# Second-order perturbation theory made rigorous with dressed annihilators: one C–O σ bond and two lone pairs of oxaziridine

Oxaziridine (CH₃NO, SMILES C1NO1). Bond lengths in Å: C–O 1.38. We keep 6 electrons in 4 localized RHF/6-31G* orbitals, and freeze the other 18. Filled in the mean field: 1 = sp(O), 2 = σ(C–O), 3 = p(O). Empty: 4 = σ*(C–O).

H = Σ h_pq E_pq + ½ Σ (pq|rs) (E_pq E_rs − δ_qr E_ps), where E_pq = a†_p↑ a_q↑ + a†_p↓ a_q↓. It is defined by these rounded integrals, in units of 5 millihartree, with h_pq = h_qp and (pq|rs) = (qp|rs) = (rs|pq). Any others are zero.
h11 = −858, h22 = −804, h33 = −778, h44 = −541, h12 = −62, h14 = 6, h24 = 145, h34 = −1
(11|11) = 175, (11|22) = 118, (11|33) = 147, (11|44) = 103, (22|22) = 157, (22|33) = 128, (22|44) = 134, (33|33) = 156, (33|44) = 110, (44|44) = 130
(12|12) = 9, (13|13) = 24, (14|14) = 9, (23|23) = 9, (24|24) = 34, (34|34) = 5
(11|14) = 10, (11|24) = −36, (22|12) = 11, (22|14) = −12, (22|24) = −18, (33|12) = 6, (33|14) = −1, (33|24) = −33, (44|12) = 4, (44|14) = −10, (44|24) = −4
(12|14) = −7, (12|24) = −5, (13|23) = 8, (13|34) = −4, (14|24) = −2, (23|34) = −5

Proved bounds are rounded outwards, and the gaps between them come from the printed numbers. Means, estimates and other approximate numbers below are rounded one at a time, so a list of them can miss its exact total in the last digit, and one that shows as zero may just be small.

The aim is to bound the lowest energy E of 6 electrons from below. The plan, which follows Hastings, is to square operators that annihilate the ground state to first order in the repulsion. Write E12 for E_pq with p = 1 and q = 2, n1 = E11, T12 = E12 + E21, a1 = a_1↑ and |A|² = A†A.

## Normal order about the mean field

The mean-field determinant Φ = |2220⟩ has the energy −2904, which is worked out below. Let i and j run over its filled orbitals and a and b over its empty ones, and count holes and excited electrons by x1 = 2 − n1, x2 = 2 − n2, x3 = 2 − n3 and x4 = n4. Then
H = −2904 + F + V + V† + W,
where V = ½ Σ (ia|jb) E_ai E_bj excites two electrons:
V = 4.5 E41² − 2 E41E42 + 17 E42² + 2.5 E43²
W is the rest of the repulsion, written with operators X_pq (p ≤ q) that give zero on Φ: the de-excitations E_ia, the T_ij and T_ab, and δn_p, which is n_p less its value in Φ. It is Σ (pq|rs) X_pq† X_rs, with a factor ½ on each term in which neither X is a de-excitation. That leaves a one-electron operator F. It is the Fock operator, measured from Φ,
186 x1 + 173 x2 + 105 x3 + 105 x4 − 47 T12 − T14 + T24 − T34
less the self-repulsion that W gives to a single hole or excited electron, which is ½ Σ_k (ik|kj) or ½ Σ_c (ac|cb), summed over the orbitals on its own side:
F = 82 x1 + 85.5 x2 + 10.5 x3 + 40 x4 − 37.5 T12 − T14 + T24 − T34

## A trial state

H is small enough to diagonalize numerically, so we use the ground state and its energy to choose a short trial state, allowing up to seven configurations and 26 determinants in all. For an upper bound, mix these configurations, where |↑↓22⟩ means a†_1↑ a†_2↓ a†_3↑ a†_3↓ a†_4↑ a†_4↓ acting on the vacuum, and so on:
φ1 = |2220⟩
φ2 = |2022⟩
φ3 = |↑↓22⟩ − |↓↑22⟩
φ4 = |0222⟩
The determinant |2220⟩ has the energy −2·858 − 2·804 − 2·778 + 175 + 157 + 156 + 4·118 + 4·147 + 4·128 − 2·9 − 2·24 − 2·9 = −2904. By the Slater–Condon rules, the lower triangle of ⟨φi|H + 2904|φj⟩ is
φ1: 0
φ2: 34, 375
φ3: 4, −96, 790
φ4: 9, 9, −74, 493
Take ψ = 50 φ1 − 5 φ2 − φ3 − φ4. Then ⟨ψ|H + 2904|ψ⟩ = −8660 and ⟨ψ|ψ⟩ = 2528, so E ≤ −2904 − 8660/2528 ≤ −2907.42.

For comparison, second-order perturbation theory lowers the energy by Σ (ia|jb)(2 (ia|jb) − (ib|ja))/(ε_a + ε_b − ε_i − ε_j). With the diagonal of the Fock matrix as ε, and one term for each set of orbitals, that is 81/582 + 8/569 + 1156/556 + 25/420 ≈ 2.29. It is an estimate, and not a bound in either direction.

## Dropping the rest of the repulsion

W gives zero on Φ, so dropping it costs nothing at first order. But it has to be nonnegative, and the factor ½, or the rounding of the integrals, can spoil that. Here T12² has the coefficient 4.5, |E14|² has 9 and each of their cross terms −7, whose square is more than the product. Add a little of some |X|², and pay for that out of F, using |E_ia|² ≤ x_i + x_a, δn_p² ≤ 2 x_p, and T_pq² ≤ 2 x_p + 2 x_q for two filled or two empty orbitals. Where W has some to spare, it can give to F instead, because an integer q has q² ≥ ±q. We tune these amounts numerically for the best bound, together with the weights of the squares in the next section.

Since the δn add up to zero, δn4 can be eliminated, and an exact Cholesky factorization of the coefficients then shows that
W + 3.3 δn4² + 8.4|E14|² + 0.1 T23² + 0.6|E34|² − 4.8 δn2² − 8.2 δn3² ≥ 0.
The terms after W are at most 8.4 x1 − 4.6 x2 − 7.4 x3 + 15.6 x4, which comes out of F.

## Dressing the annihilators

To first order the ground state is (1 − ½ Σ t_iajb E_ai E_bj) Φ, for some amplitudes t. To that order it is annihilated by a_a + θ_a and by a_i† + θ_i, where
θ_a = Σ t_iajb a_i E_bj (summed over i, j, b) and θ_i = −Σ t_iajb a_a† E_bj (summed over a, j, b).
Square each of these with a weight w_p, and add its partner w_p |θ_p†|², and the same for spin down. The squares contain w_p x_p, which comes out of F. Their cross terms add up to exactly V + V† if
t_iajb = (ia|jb)/(w_i + w_a + w_j + w_b).
What remains is the anticommutator w_p (θ†θ + θθ†), in which the partner has cancelled the terms with six fermion operators. To bound it, expand θ = Σ c_m m, where each m is a different product of three operators that create holes or excited electrons. Each m†m + mm† is at most 1. If m and m′ have no factor in common, m† anticommutes with m′. If they share one or two factors, their cross terms are at most ½ |c c′| or |c c′| times the number of holes and excited electrons in the spin orbitals that they don't share.

The constants add up to the second-order formula with w_a in place of ε_a and −w_i in place of ε_i, so the weights should be as large as F allows. Its coefficients of x, after paying for W, are (73.6, 90.1, 17.9, 24.4). There are as many holes as excited electrons, so a chemical potential can move any amount from one side to the other. Only the sums w_i + w_a matter, and the tightest limit is about w3 + w4 ≤ 42.3. It can be worth exceeding a limit, but then the leftover one-electron operator goes negative, and that is paid for below. To avoid that, some must also be kept back for the cross terms, and a term b T_pq between two filled or two empty orbitals needs the amounts kept back from them to have a product of about b² or more. We alternate between tuning and adjusting what is kept back for the cross terms, and stop after three adjustments. Tuning the weights numerically, together with the changes to W, gives
w1 = 18, w2 = 68, w3 = 15, w4 = 15
The second-order formula then gives 81/66 + 8/116 + 1156/166 + 25/60 ≈ 8.68.
With Σ for the sum over the two spins, and rounding up,
θ1 = −(9/66) a4†E41 + (2/116) a4†E42
18 Σ (θ1†θ1 + θ1θ1†) ≤ 0.69 + 0.05 x1 + 0.05 x2
θ2 = (2/116) a4†E41 − (34/166) a4†E42
68 Σ (θ2†θ2 + θ2θ2†) ≤ 5.75 + 0.25 x1 + 0.25 x2
θ3 = −(5/60) a4†E43
15 Σ (θ3†θ3 + θ3θ3†) ≤ 0.21
θ4 = (9/66) a1E41 − (2/116) a1E42 − (2/116) a2E41 + (34/166) a2E42 + (5/60) a3E43
15 Σ (θ4†θ4 + θ4θ4†) ≤ 2.05 + 0.8 x1 + 0.88 x2 + 0.47 x3

Subtracting all this leaves the one-electron operator
54.5 x1 + 20.92 x2 + 2.43 x3 + 9.4 x4 − 37.5 T12 − T14 + T24 − T34
It is zero in Φ. Filling the lowest eigenvectors of its matrix, with their eigenvalues bounded in exact arithmetic, shows that it is never below −0.77. Hence
E ≥ −2904 − 0.69 − 5.75 − 0.21 − 2.05 − 0.77 = −2913.47

The lower bound is at most 6.05 below the upper bound. Evaluating each nonnegative part in ψ shows where that slack lies.

| part | slack |
| --- | --- |
| the squares of the dressed operators | 3.10 |
| their partners | 0.08 |
| the bounds on the anticommutators | 0.07 |
| the dropped W, and the bounds on the terms added to it | 1.66 |
| the leftover one-electron operator | 1.14 |

We also tried keeping parts of |E14|² and |E24|² back from W and dressing them too, but that raised the bound by only about 0.05, so we stay with the simpler proof. For such a try we roughly estimate each de-excitation's gain, and take up to four, in the order of their orbitals, from those whose estimates are over 8% of the largest.

## Result

So −2913.47 ≤ E ≤ −2907.42 is proved for this Hamiltonian. The window is 6.05 wide (about 30 millihartree), against the 3.42 by which the upper bound lies below the mean-field determinant. Diagonalizing in floating point gives E ≈ −2907.52, which isn't part of the proof.

# The same method for one S–H σ bond and two lone pairs of the molecule H₃NOS (SMILES NOS)

The molecule H₃NOS (SMILES NOS). Bond lengths in Å: S–H6 1.35. We keep 6 electrons in 4 localized RHF/6-31G orbitals, and freeze the other 28. Filled in the mean field: 1 = σ(S–H6), 2 = sp(S), 3 = p(S). Empty: 4 = σ*(S–H6).

H = Σ h_pq E_pq + ½ Σ (pq|rs) (E_pq E_rs − δ_qr E_ps), where E_pq = a†_p↑ a_q↑ + a†_p↓ a_q↓. It is defined by these rounded integrals, in units of 5 millihartree, with h_pq = h_qp and (pq|rs) = (qp|rs) = (rs|pq). Any others are zero.
h11 = −567, h22 = −572, h33 = −499, h44 = −414, h12 = −50, h13 = 1, h14 = −49, h24 = −17, h34 = 1
(11|11) = 122, (11|22) = 74, (11|33) = 79, (11|44) = 108, (22|22) = 116, (22|33) = 93, (22|44) = 76, (33|33) = 95, (33|44) = 76, (44|44) = 105
(12|12) = 5, (13|13) = 6, (14|14) = 28, (23|23) = 18, (24|24) = 9, (34|34) = 4
(11|12) = 7, (11|14) = −9, (11|24) = 13, (22|12) = −1, (22|14) = 19, (22|24) = −6, (33|12) = 5, (33|14) = 15, (33|24) = 2, (44|12) = 3, (44|14) = −12, (44|24) = 9
(12|14) = 3, (12|24) = 6, (13|23) = 5, (13|34) = 4, (14|24) = −3, (23|34) = 3

The aim is to bound the lowest energy E of 6 electrons from below.

## Normal order about the mean field

The mean-field determinant Φ = |2220⟩ has the energy −2017, which is worked out below. Let i and j run over its filled orbitals and a and b over its empty ones, and count holes and excited electrons by x1 = 2 − n1, x2 = 2 − n2, x3 = 2 − n3 and x4 = n4. Then
H = −2017 + F + V + V† + W,
where V = ½ Σ (ia|jb) E_ai E_bj excites two electrons:
V = 14 E41² − 3 E41E42 + 4.5 E42² + 2 E43²
W is the rest of the repulsion, written with operators X_pq (p ≤ q) that give zero on Φ: the de-excitations E_ia, the T_ij and T_ab, and δn_p, which is n_p less its value in Φ. That leaves a one-electron operator F. It is the Fock operator, measured from Φ,
150 x1 + 145 x2 + 84 x3 + 65 x4 − 39 T12 + T13 + T24 + T34
less the self-repulsion that W gives to a single hole or excited electron, which is ½ Σ_k (ik|kj) or ½ Σ_c (ac|cb), summed over the orbitals on its own side:
F = 83.5 x1 + 75.5 x2 + 24.5 x3 + 12.5 x4 − 33.5 T12 + T13 + T24 + T34

## A trial state

H is small enough to diagonalize numerically, so we use the ground state and its energy to choose a short trial state, allowing up to seven configurations and 26 determinants in all. For an upper bound, mix these configurations, where |↑↓22⟩ means a†_1↑ a†_2↓ a†_3↑ a†_3↓ a†_4↑ a†_4↓ acting on the vacuum, and so on:
φ1 = |2220⟩
φ2 = |0222⟩
φ3 = |↑↓22⟩ − |↓↑22⟩
φ4 = |2022⟩
The determinant |2220⟩ has the energy −2·567 − 2·572 − 2·499 + 122 + 116 + 95 + 4·74 + 4·79 + 4·93 − 2·5 − 2·6 − 2·18 = −2017. By the Slater–Condon rules, the lower triangle of ⟨φi|H + 2017|φj⟩ is
φ1: 0
φ2: 28, 281
φ3: 6, −74, 556
φ4: 9, 5, −58, 355
Take ψ = 100 φ1 − 11 φ2 − 3 φ3 − 3 φ4. Then ⟨ψ|H + 2017|ψ⟩ = −33998 and ⟨ψ|ψ⟩ = 10148, so E ≤ −2017 − 33998/10148 ≤ −2020.35.

For comparison, second-order perturbation theory lowers the energy by Σ (ia|jb)(2 (ia|jb) − (ib|ja))/(ε_a + ε_b − ε_i − ε_j). With the diagonal of the Fock matrix as ε, and one term for each set of orbitals, that is 784/430 + 18/425 + 81/420 + 16/298 ≈ 2.11.

## Dropping the rest of the repulsion

W gives zero on Φ, so dropping it costs nothing at first order. But it has to be nonnegative, and the factor ½, or the rounding of the integrals, can spoil that. Here T12² has the coefficient 2.5, |E24|² has 9 and each of their cross terms 6, whose square is more than the product. Add a little of some |X|², and pay for that out of F, using |E_ia|² ≤ x_i + x_a, δn_p² ≤ 2 x_p, and T_pq² ≤ 2 x_p + 2 x_q for two filled or two empty orbitals. Where W has some to spare, it can give to F instead, because an integer q has q² ≥ ±q.

Since the δn add up to zero, δn4 can be eliminated, and an exact Cholesky factorization of the coefficients then shows that
W + 5 δn2² + 3.6 δn3² + 1.9 δn4² + 0.3 T12² + 0.9 T13² + 4.8|E14|² + 7.6|E24|² + 0.2|E34|² − 5.7 δn1² ≥ 0.
The terms after W are at most 1.5 x1 + 18.2 x2 + 9.2 x3 + 16.4 x4, which comes out of F.

## Dressing the annihilators

The constants add up to the second-order formula with w_a in place of ε_a and −w_i in place of ε_i, so the weights should be as large as F allows. Its coefficients of x, after paying for W, are (82, 57.3, 15.3, −3.9). Only the sums w_i + w_a matter, and the tightest limit is about w3 + w4 ≤ 11.4. It can be worth exceeding a limit, but then the leftover one-electron operator goes negative, and that is paid for below. Tuning the weights numerically, together with the changes to W, gives
w1 = 40, w2 = 10, w3 = 4.3, w4 = 4.3
The second-order formula then gives 784/88.6 + 18/58.6 + 81/28.6 + 16/17.2 ≈ 12.92.
With Σ for the sum over the two spins, and rounding up,
θ1 = −(28/88.6) a4†E41 + (3/58.6) a4†E42
40 Σ (θ1†θ1 + θ1θ1†) ≤ 8.2 + 0.65 x1 + 0.65 x2
θ2 = (3/58.6) a4†E41 − (9/28.6) a4†E42
10 Σ (θ2†θ2 + θ2θ2†) ≤ 2.04 + 0.17 x1 + 0.17 x2
θ3 = −(4/17.2) a4†E43
4.3 Σ (θ3†θ3 + θ3θ3†) ≤ 0.47
θ4 = (28/88.6) a1E41 − (3/58.6) a1E42 − (3/58.6) a2E41 + (9/28.6) a2E42 + (4/17.2) a3E43
4.3 Σ (θ4†θ4 + θ4θ4†) ≤ 2.23 + 1.09 x1 + 1.09 x2 + 0.74 x3

Subtracting all this leaves the one-electron operator
40.09 x1 + 45.39 x2 + 10.26 x3 − 8.2 x4 − 33.5 T12 + T13 + T24 + T34
It is zero in Φ. Filling the lowest eigenvectors of its matrix, with their eigenvalues bounded in exact arithmetic, shows that it is never below −1.05. Hence
E ≥ −2017 − 8.2 − 2.04 − 0.47 − 2.23 − 1.05 = −2030.99

The lower bound is at most 10.64 below the upper bound.

| part | slack |
| --- | --- |
| the squares of the dressed operators | 6.96 |
| their partners | 0.14 |
| the bounds on the anticommutators | 0.13 |
| the dropped W, and the bounds on the terms added to it | 1.97 |
| the leftover one-electron operator | 1.44 |

We also tried keeping parts of |E14|², |E24|² and |E34|² back from W and dressing them too, but tuning showed that little or nothing is worth keeping, so we stay with the simpler proof.

## Result

So −2030.99 ≤ E ≤ −2020.35 is proved for this Hamiltonian. The window is 10.64 wide (about 53 millihartree), against the 3.35 by which the upper bound lies below the mean-field determinant. Diagonalizing in floating point gives E ≈ −2020.43, which isn't part of the proof.

# The same method for two C–H σ bonds and one C–S σ bond of thiirane

Thiirane (C₂H₄S, SMILES C1CS1, with its heavy atoms numbered from the left). Bond lengths in Å: C2–S 1.80; C1–H5, C2–H7 1.08. We keep 6 electrons in 6 localized RHF/6-31G orbitals, and freeze the other 26. Filled in the mean field: 1 = σ(C1–H5), 2 = σ(C2–H7), 3 = σ(C2–S). Empty: 4 = σ*(C2–S), 5 = σ*(C1–H5), 6 = σ*(C2–H7).

H = Σ h_pq E_pq + ½ Σ (pq|rs) (E_pq E_rs − δ_qr E_ps), where E_pq = a†_p↑ a_q↑ + a†_p↓ a_q↓. It is defined by these rounded integrals, in units of 10 millihartree, with h_pq = h_qp and (pq|rs) = (qp|rs) = (rs|pq). Any others are zero.
h11 = −233, h22 = −257, h33 = −240, h44 = −181, h55 = −142, h66 = −166, h12 = 4, h13 = 2, h14 = 1, h15 = −14, h16 = 1, h23 = −11, h24 = −4, h25 = −1, h26 = −21, h34 = −28, h36 = −3, h46 = −2, h56 = 2
(11|11) = 69, (11|22) = 22, (11|33) = 25, (11|44) = 25, (11|55) = 64, (11|66) = 22, (22|22) = 69, (22|33) = 38, (22|44) = 39, (22|55) = 22, (22|66) = 64, (33|33) = 54, (33|44) = 49, (33|55) = 24, (33|66) = 37, (44|44) = 49, (44|55) = 24, (44|66) = 39, (55|55) = 64, (55|66) = 22, (66|66) = 64
(15|15) = 16, (23|23) = 2, (24|24) = 2, (26|26) = 16, (34|34) = 13, (36|36) = 1, (46|46) = 2
(11|13) = 1, (11|14) = 1, (11|15) = 1, (11|16) = 2, (11|25) = −1, (11|26) = 3, (11|34) = 1, (11|35) = −1, (11|36) = −1, (11|46) = −1, (22|13) = −1, (22|14) = −1, (22|15) = 3, (22|16) = −1, (22|23) = 1, (22|25) = 2, (22|26) = 1, (22|34) = 12, (22|36) = 2, (33|13) = −1, (33|14) = −1, (33|15) = 4, (33|23) = 2, (33|24) = 3, (33|25) = 1, (33|26) = 8, (33|34) = 3, (33|35) = 1, (33|36) = 1, (33|46) = 1, (33|56) = 1, (44|13) = −1, (44|14) = −1, (44|15) = 3, (44|23) = 2, (44|24) = 2, (44|25) = 1, (44|26) = 9, (44|34) = 5, (44|56) = 1, (55|13) = 1, (55|14) = 1, (55|15) = −1, (55|16) = 2, (55|25) = −1, (55|26) = 3, (55|34) = 1, (55|35) = −1, (55|36) = −1, (55|46) = −1, (66|13) = −1, (66|14) = −1, (66|15) = 3, (66|16) = −1, (66|23) = 1, (66|25) = 2, (66|26) = −1, (66|34) = 12, (66|36) = 2
(12|15) = −1, (12|26) = −1, (15|26) = 1, (15|56) = 1, (23|24) = 2, (23|26) = 1, (23|34) = 1, (23|36) = 1, (23|46) = 2, (24|36) = 1, (24|46) = 2, (26|34) = 4, (26|36) = −1, (26|46) = −1, (26|56) = 1, (34|36) = 1, (36|46) = 2

The aim is to bound the lowest energy E of 6 electrons from below.

## Normal order about the mean field

The mean-field determinant Φ = |222000⟩ has the energy −932, which is worked out below. Let i and j run over its filled orbitals and a and b over its empty ones, and count holes and excited electrons by x1 = 2 − n1, x2 = 2 − n2, x3 = 2 − n3, x4 = n4, x5 = n5 and x6 = n6. Then
H = −932 + F + V + V† + W,
where V = ½ Σ (ia|jb) E_ai E_bj excites two electrons:
V = 8 E51² + E51E62 + E42² + E42E63 + 8 E62² + 4 E62E43 − E62E63 + 6.5 E43² + E43E63 + 0.5 E63²
W is the rest of the repulsion, written with operators X_pq (p ≤ q) that give zero on Φ: the de-excitations E_ia, the T_ij and T_ab, and δn_p, which is n_p less its value in Φ. That leaves a one-electron operator F. It is the Fock operator, measured from Φ,
70 x1 + 70 x2 + 62 x3 + 30 x4 + 62 x5 + 63 x6 + 4 T12 − 2 T14 + T15 + 2 T16 − 8 T23 + T24 + 2 T25 + T26 − T34 − T35 − T36 − 3 T46 + 4 T56
less the self-repulsion that W gives to a single hole or excited electron, which is ½ Σ_k (ik|kj) or ½ Σ_c (ac|cb), summed over the orbitals on its own side:
F = 35.5 x1 + 34.5 x2 + 34 x3 + 4.5 x4 + 30 x5 + 30 x6 + 4 T12 − 2 T14 + T15 + 2 T16 − 6.5 T23 + T24 + 2 T25 + T26 − T34 − T35 − T36 − 3 T46 + 4 T56

## A trial state

H is small enough to diagonalize numerically, so we use the ground state and its energy to choose a short trial state, allowing up to seven configurations and 26 determinants in all. For an upper bound, mix these configurations, where |2↑↓↑0↓⟩ means a†_1↑ a†_1↓ a†_2↑ a†_3↓ a†_4↑ a†_6↓ acting on the vacuum, and so on:
φ1 = |222000⟩
φ2 = |022020⟩
φ3 = |202002⟩
φ4 = |220200⟩
φ5 = |2↑↑↓0↓⟩ − 2|2↑↓↑0↓⟩ + |2↑↓↓0↑⟩ + |2↓↑↑0↓⟩ − 2|2↓↑↓0↑⟩ + |2↓↓↑0↑⟩
φ6 = |↑22↓00⟩ − |↓22↑00⟩
φ7 = |2↑20↓0⟩ − |2↓20↑0⟩
The determinant |222000⟩ has the energy −2·233 − 2·257 − 2·240 + 69 + 69 + 54 + 4·22 + 4·25 + 4·38 − 2·2 = −932. By the Slater–Condon rules, the lower triangle of ⟨φi|H + 932|φj⟩ is
φ1: 0
φ2: 16, 173
φ3: 16, 0, 175
φ4: 13, 0, 0, 117
φ5: 24, 0, 12, 12, 1902
φ6: −4, 0, 0, 0, 0, 150
φ7: 4, 2, 2, 0, 0, 0, 220
Take ψ = 100 φ1 − 9 φ2 − 9 φ3 − 11 φ4 − φ5 + 3 φ6 − 2 φ7. Then ⟨ψ|H + 932|ψ⟩ = −47899 and ⟨ψ|ψ⟩ = 10321, so E ≤ −932 − 47899/10321 ≤ −936.64.

For comparison, second-order perturbation theory lowers the energy by Σ (ia|jb)(2 (ia|jb) − (ib|ja))/(ε_a + ε_b − ε_i − ε_j). With the diagonal of the Fock matrix as ε, and one term for each set of orbitals, that is 256/264 + 4/265 + 4/200 + 52/225 + 256/266 + 2/258 + 169/184 + 2/217 + 1/250 ≈ 3.14.

## Dropping the rest of the repulsion

W gives zero on Φ, so dropping it costs nothing at first order. But it has to be nonnegative, and the factor ½, or the rounding of the integrals, can spoil that. Here |E36|² has the coefficient 1, T46² has 1 and each of their cross terms 2, whose square is more than the product. Add a little of some |X|², and pay for that out of F, using |E_ia|² ≤ x_i + x_a, δn_p² ≤ 2 x_p, and T_pq² ≤ 2 x_p + 2 x_q for two filled or two empty orbitals. Where W has some to spare, it can give to F instead, because an integer q has q² ≥ ±q.

Since the δn add up to zero, δn6 can be eliminated, and an exact Cholesky factorization of the coefficients then shows that
W + 0.1 δn4² + δn5² + 2.2 δn6² + 0.7 T12² + 0.3 T13² + 0.6|E14|² + 1.7|E16|² + 0.3 T23² + 3.1|E24|² + 1.7|E25|² + 1.5|E35|² + 3.4|E36|² + 0.8 T46² + 0.5 T56² − 2.7 δn1² − 3.8 δn2² ≥ 0.
The terms after W are at most 1.6 x1 + 3 x2 + 6.1 x3 + 5.5 x4 + 6.2 x5 + 12.1 x6, which comes out of F.

## Dressing the annihilators

The constants add up to the second-order formula with w_a in place of ε_a and −w_i in place of ε_i, so the weights should be as large as F allows. Its coefficients of x, after paying for W, are (33.9, 31.5, 27.9, −1, 23.8, 17.9). Only the sums w_i + w_a matter, and the tightest limit is about w3 + w4 ≤ 26.9. It can be worth exceeding a limit, but then the leftover one-electron operator goes negative, and that is paid for below. Tuning the weights numerically, together with the changes to W, gives
w1 = 13, w2 = 6.1, w3 = 8.7, w4 = 6.1, w5 = 32, w6 = 21
The second-order formula then gives 256/90 + 4/72.1 + 4/24.4 + 52/41.9 + 256/54.2 + 2/56.8 + 169/29.6 + 2/44.5 + 1/59.4 ≈ 14.83.
With Σ for the sum over the two spins, and rounding up,
θ1 = −(16/90) a5†E51 − (1/72.1) a5†E62
13 Σ (θ1†θ1 + θ1θ1†) ≤ 0.84 + 0.04 x1 + 0.04 x2 + 0.04 x5 + 0.04 x6
θ2 = −(2/24.4) a4†E42 − (1/41.9) a4†E63 − (1/72.1) a6†E51 − (16/54.2) a6†E62 − (4/41.9) a6†E43 + (1/56.8) a6†E63
6.1 Σ (θ2†θ2 + θ2θ2†) ≤ 1.34 + 0.05 x1 + 0.28 x2 + 0.33 x3 + 0.46 x4 + 0.05 x5 + 0.44 x6
θ3 = −(4/41.9) a4†E62 − (13/29.6) a4†E43 − (1/44.5) a4†E63 − (1/41.9) a6†E42 + (1/56.8) a6†E62 − (1/44.5) a6†E43 − (1/59.4) a6†E63
8.7 Σ (θ3†θ3 + θ3θ3†) ≤ 3.65 + 0.51 x2 + 0.43 x3 + 0.71 x4 + 0.75 x6
θ4 = (2/24.4) a2E42 + (1/41.9) a2E63 + (4/41.9) a3E62 + (13/29.6) a3E43 + (1/44.5) a3E63
6.1 Σ (θ4†θ4 + θ4θ4†) ≤ 2.63 + 0.6 x2 + 0.57 x3 + 0.37 x4 + 0.43 x6
θ5 = (16/90) a1E51 + (1/72.1) a1E62
32 Σ (θ5†θ5 + θ5θ5†) ≤ 2.05 + 0.08 x1 + 0.09 x2 + 0.08 x5 + 0.09 x6
θ6 = (1/72.1) a2E51 + (16/54.2) a2E62 + (4/41.9) a2E43 − (1/56.8) a2E63 + (1/41.9) a3E42 − (1/56.8) a3E62 + (1/44.5) a3E43 + (1/59.4) a3E63
21 Σ (θ6†θ6 + θ6θ6†) ≤ 4.36 + 0.15 x1 + 1.25 x2 + 1.33 x3 + 0.98 x4 + 0.15 x5 + 0.81 x6

Subtracting all this leaves the one-electron operator
20.58 x1 + 22.63 x2 + 16.54 x3 − 9.62 x4 − 8.52 x5 − 5.66 x6 + 4 T12 − 2 T14 + T15 + 2 T16 − 6.5 T23 + T24 + 2 T25 + T26 − T34 − T35 − T36 − 3 T46 + 4 T56
It is zero in Φ. Filling the lowest eigenvectors of its matrix, with their eigenvalues bounded in exact arithmetic, shows that it is never below −4.04. Hence
E ≥ −932 − 0.84 − 1.34 − 3.65 − 2.63 − 2.05 − 4.36 − 4.04 = −950.91

The lower bound is at most 14.27 below the upper bound.

| part | slack |
| --- | --- |
| the squares of the dressed operators | 7.44 |
| their partners | 0.14 |
| the bounds on the anticommutators | 0.30 |
| the dropped W, and the bounds on the terms added to it | 2.06 |
| the leftover one-electron operator | 4.33 |

We also tried keeping parts of |E15|², |E26|² and |E34|² back from W and dressing them too, but that raised the bound by only about 0.36, so we stay with the simpler proof.

## Result

So −950.91 ≤ E ≤ −936.64 is proved for this Hamiltonian. The window is 14.27 wide (about 143 millihartree), against the 4.64 by which the upper bound lies below the mean-field determinant. Diagonalizing in floating point gives E ≈ −937.07, which isn't part of the proof.